Casimir bounds for a Heisenberg magnet in a field on the infinite kagome lattice

Site i has spin sᵢ and spin vector Sᵢ (ħ = 1), for which its name also stands. Letters name the sites of a cell, subscripts give the cell's coordinates, and H is the sum of h over all translations. Enclose the ground-state energy per cell, e₀, for
  (a) h = a₀₀·b₀₀ + a₀₀·c₀₀ + b₀₀·c₀₀ + 4a₁₀·b₀₀ + 4a₀₁·c₀₀ + 4b₀₁·c₁₀ − 4(a₀₀ᶻ + b₀₀ᶻ + c₀₀ᶻ), with all spins 1/2
  (b) h = a₀₀·b₀₀ + a₀₀·c₀₀ + b₀₀·c₀₀ + 2a₁₀·b₀₀ + 2a₀₁·c₀₀ + 2b₀₁·c₁₀ − 8(a₀₀ᶻ + b₀₀ᶻ + c₀₀ᶻ), with all spins 2

Bounds are rounded outwards (lower ones down, upper ones up). Percentages come from the rounded numbers as printed.

(a) Giving each term its own lowest eigenvalue, e₀ ≥ −69/4. Larger blocks can do better, and the addition of angular momenta solves some of them. Translates of a term count as the same term.

If the spins of two groups of sites add up to p ≥ q, the scalar product of their spin vectors is at least −q(p + 1). Two groups of sites whose spins add up to p and q have, at total spin S, a scalar product of at least [S(S+1) − p(p+1) − q(q+1)]/2. When a block's field μ equals one of its allowed values of S, S(S+1)/2 − μS is least there. Allowing single bonds to take shares of the field, write h as the sum of the left sides in
  3a₀₁·c₀₀ ≥ −3·(1/2)·(3/2) = −9/4
  a₀₁·c₀₀ − (c₀₀ + a₀₁)ᶻ ≥ (2 − 2·(3/4))/2 − 1 = −3/4
  2a₁₀·b₀₀ ≥ −2·(1/2)·(3/2) = −3/2
  2[a₁₀·b₀₀ − (b₀₀ + a₁₀)ᶻ] ≥ 2[(2 − 2·(3/4))/2 − 1] = −3/2
  a₀₀·b₀₀ ≥ −(1/2)·(3/2) = −3/4
  a₀₀·c₀₀ − (a₀₀ + c₀₀)ᶻ ≥ −3/4
  2b₀₁·c₁₀ ≥ −3/2
  2[b₀₁·c₁₀ − (c₁₀ + b₀₁)ᶻ] ≥ −3/2
  b₀₀·c₀₀ ≥ −3/4
The shared terms add up: 3 + 1 = 4 for a₀₁·c₀₀; −1 − 2 − 1 = −4 for a₀₀ᶻ; −1 − 1 − 2 = −4 for c₀₀ᶻ; 2 + 2 = 4 for a₁₀·b₀₀, b₀₁·c₁₀; −2 − 2 = −4 for b₀₀ᶻ. So e₀ ≥ −45/4 = −11.25.

Allowing stars (a site with some of its neighbours), write h as the sum of the left sides in
  2[a₀₁·c₀₀ − (c₀₀ + a₀₁)ᶻ] ≥ −3/2
  2[a₁₀·b₀₀ − (b₀₀ + a₁₀)ᶻ] ≥ −3/2
  2[b₀₁·c₁₀ − (c₁₀ + b₀₁)ᶻ] ≥ −3/2
  (1/2)a₁₁·(c₁₀ + b₀₁) ≥ −(1/2)·(1/2)·2 = −1/2
  (1/2)a₁₁·(c₁₀ + b₀₁ + b₁₁ + c₁₁) ≥ −(1/2)·(1/2)·3 = −3/4
  (1/2)b₀₁·(c₁₀ + a₁₁) ≥ −1/2
  (1/2)b₀₁·(c₁₀ + a₀₁ + c₀₁ + a₁₁) ≥ −3/4
  (1/2)c₁₀·(b₀₁ + a₁₁) ≥ −1/2
  (1/2)c₁₀·(a₁₀ + b₁₀ + b₀₁ + a₁₁) ≥ −3/4
Here 2 + 1/2 + 1/2 + 1/2 + 1/2 = 4 for a₀₁·c₀₀, a₁₀·b₀₀, b₀₁·c₁₀; −2 − 2 = −4 for a₀₀ᶻ, c₀₀ᶻ, b₀₀ᶻ; 1/2 + 1/2 = 1 for a₀₀·b₀₀, a₀₀·c₀₀, b₀₀·c₀₀. So e₀ ≥ −33/4 = −8.25.

Over all pairs of a group with total spin S, Σ Sᵢ·Sⱼ = [S(S+1) − Σ sᵢ(sᵢ+1)]/2. Allowing fully connected groups, write h as the sum of the left sides in
  a₀₀·b₀₀ + a₀₀·c₀₀ + b₀₀·c₀₀ − (3/2)(a₀₀ + b₀₀ + c₀₀)ᶻ ≥ (15/4 − 3·(3/4))/2 − 9/4 = −3/2
  (7/3)[c₁₀·b₀₁ + c₁₀·a₁₁ + b₀₁·a₁₁] ≥ (7/3)(3/4 − 3·(3/4))/2 = −7/4
  (5/3)[c₁₀·b₀₁ + c₁₀·a₁₁ + b₀₁·a₁₁ − (3/2)(c₁₀ + b₀₁ + a₁₁)ᶻ] ≥ (5/3)[(15/4 − 3·(3/4))/2 − 9/4] = −5/2
Here −1·(3/2) − (5/3)·(3/2) = −4 for a₀₀ᶻ, b₀₀ᶻ, c₀₀ᶻ; 7/3 + 5/3 = 4 for b₀₁·c₁₀, a₀₁·c₀₀, a₁₀·b₀₀. So e₀ ≥ −23/4 = −5.75.

For an upper bound, take the state, repeated in every cell, with
  the singlet b₀₀·a₁₀ = −3/4
  c₀₀ᶻ = 1/2
A bond between separate factors of the state gives ⟨Sᵢᶻ⟩⟨Sⱼᶻ⟩. This gives ⟨h⟩ = 4·(−3/4) − 4·(1/2) = −5.

Hence −5.75 ≤ e₀ ≤ −5, a gap of 15% of the trial energy's depth below the spectrum's mean (at 0).

(b) Term by term, e₀ ≥ −102.

Allowing single bonds to take shares of the field, write h as the sum of the left sides in
  2[a₀₁·c₀₀ − (c₀₀ + a₀₁)ᶻ] ≥ 2[(2 − 2·6)/2 − 1] = −12
  2[a₁₀·b₀₀ − (b₀₀ + a₁₀)ᶻ] ≥ −12
  a₀₀·b₀₀ − 2(a₀₀ + b₀₀)ᶻ ≥ (6 − 2·6)/2 − 4 = −7
  a₀₀·c₀₀ − 2(a₀₀ + c₀₀)ᶻ ≥ −7
  b₀₁·c₁₀ − (c₁₀ + b₀₁)ᶻ ≥ (2 − 2·6)/2 − 1 = −6
  b₀₁·c₁₀ − 2(c₁₀ + b₀₁)ᶻ ≥ −7
  b₀₀·c₀₀ − (b₀₀ + c₀₀)ᶻ ≥ −6
Here −2 − 2 − 1·2 − 1·2 = −8 for a₀₀ᶻ; −2 − 1·2 − 1 − 1·2 − 1 = −8 for c₀₀ᶻ, b₀₀ᶻ; 1 + 1 = 2 for b₀₁·c₁₀. So e₀ ≥ −57.

Allowing stars, write h as the sum of the left sides in
  (3/2)[a₀₁·c₀₀ − 2(c₀₀ + a₀₁)ᶻ] ≥ (3/2)[(6 − 2·6)/2 − 4] = −21/2
  (3/2)[a₁₀·b₀₀ − 2(b₀₀ + a₁₀)ᶻ] ≥ −21/2
  (1/2)[a₀₀·b₀₀ − 2(a₀₀ + b₀₀)ᶻ] ≥ (1/2)[(6 − 2·6)/2 − 4] = −7/2
  (1/2)[a₀₀·c₀₀ − 2(a₀₀ + c₀₀)ᶻ] ≥ −7/2
  (3/2)[b₀₁·c₁₀ − 2(c₁₀ + b₀₁)ᶻ] ≥ −21/2
  (1/2)[b₀₀·c₀₀ − 2(b₀₀ + c₀₀)ᶻ] ≥ −7/2
  (1/4)a₁₁·(c₁₀ + b₀₁ + b₁₁ + c₁₁) ≥ −(1/4)·2·9 = −9/2
  (1/4)b₀₁·(c₁₀ + a₀₁ + c₀₁ + a₁₁) ≥ −9/2
  (1/4)c₁₀·(a₁₀ + b₁₀ + b₀₁ + a₁₁) ≥ −9/2
Here 3/2 + 1/4 + 1/4 = 2 for a₀₁·c₀₀, a₁₀·b₀₀, b₀₁·c₁₀; −(3/2)·2 − (3/2)·2 − (1/2)·2 − (1/2)·2 = −8 for a₀₀ᶻ; −(3/2)·2 − (1/2)·2 − (3/2)·2 − (1/2)·2 = −8 for c₀₀ᶻ, b₀₀ᶻ; 1/2 + 1/4 + 1/4 = 1 for a₀₀·b₀₀, a₀₀·c₀₀, b₀₀·c₀₀. So e₀ ≥ −111/2 = −55.5.

Allowing fully connected groups, write h as the sum of the left sides in
  a₀₀·b₀₀ + a₀₀·c₀₀ + b₀₀·c₀₀ − 2(a₀₀ + b₀₀ + c₀₀)ᶻ ≥ (6 − 3·6)/2 − 4 = −10
  2[c₁₀·b₀₁ + c₁₀·a₁₁ + b₀₁·a₁₁ − 3(c₁₀ + b₀₁ + a₁₁)ᶻ] ≥ 2[(12 − 3·6)/2 − 9] = −24
Here −1·2 − 2·3 = −8 for a₀₀ᶻ, b₀₀ᶻ, c₀₀ᶻ. So e₀ ≥ −34.

For an upper bound, take the state, repeated in every cell, with
  b₀₁ and c₁₀ + a₁₁ (spin 4) coupled to spin 2 up, with scalar product −10 and ⟨c₁₀ᶻ⟩ = ⟨a₁₁ᶻ⟩ = 5/3, ⟨b₀₁ᶻ⟩ = −4/3
In a group of sites at its largest spin p, Sᵢ acts as sᵢ/p times the group's spin, and an inner bond gives sᵢsⱼ. The moments follow from a rule: if spins p and q are coupled to total spin S with Sᶻ = S, the first has the mean z component [S(S+1) + p(p+1) − q(q+1)]/(2S + 2). This gives ⟨h⟩ = (5/3)·(−4/3) + (5/3)·(5/3) + (−4/3)·(5/3) + 2·(−5) + 2·4 + 2·(−5) − 8·2 = −89/3 ≤ −29.6666.

Hence −34 ≤ e₀ ≤ −29.6666, a gap of 15% of the trial energy's depth below the spectrum's mean (at 0).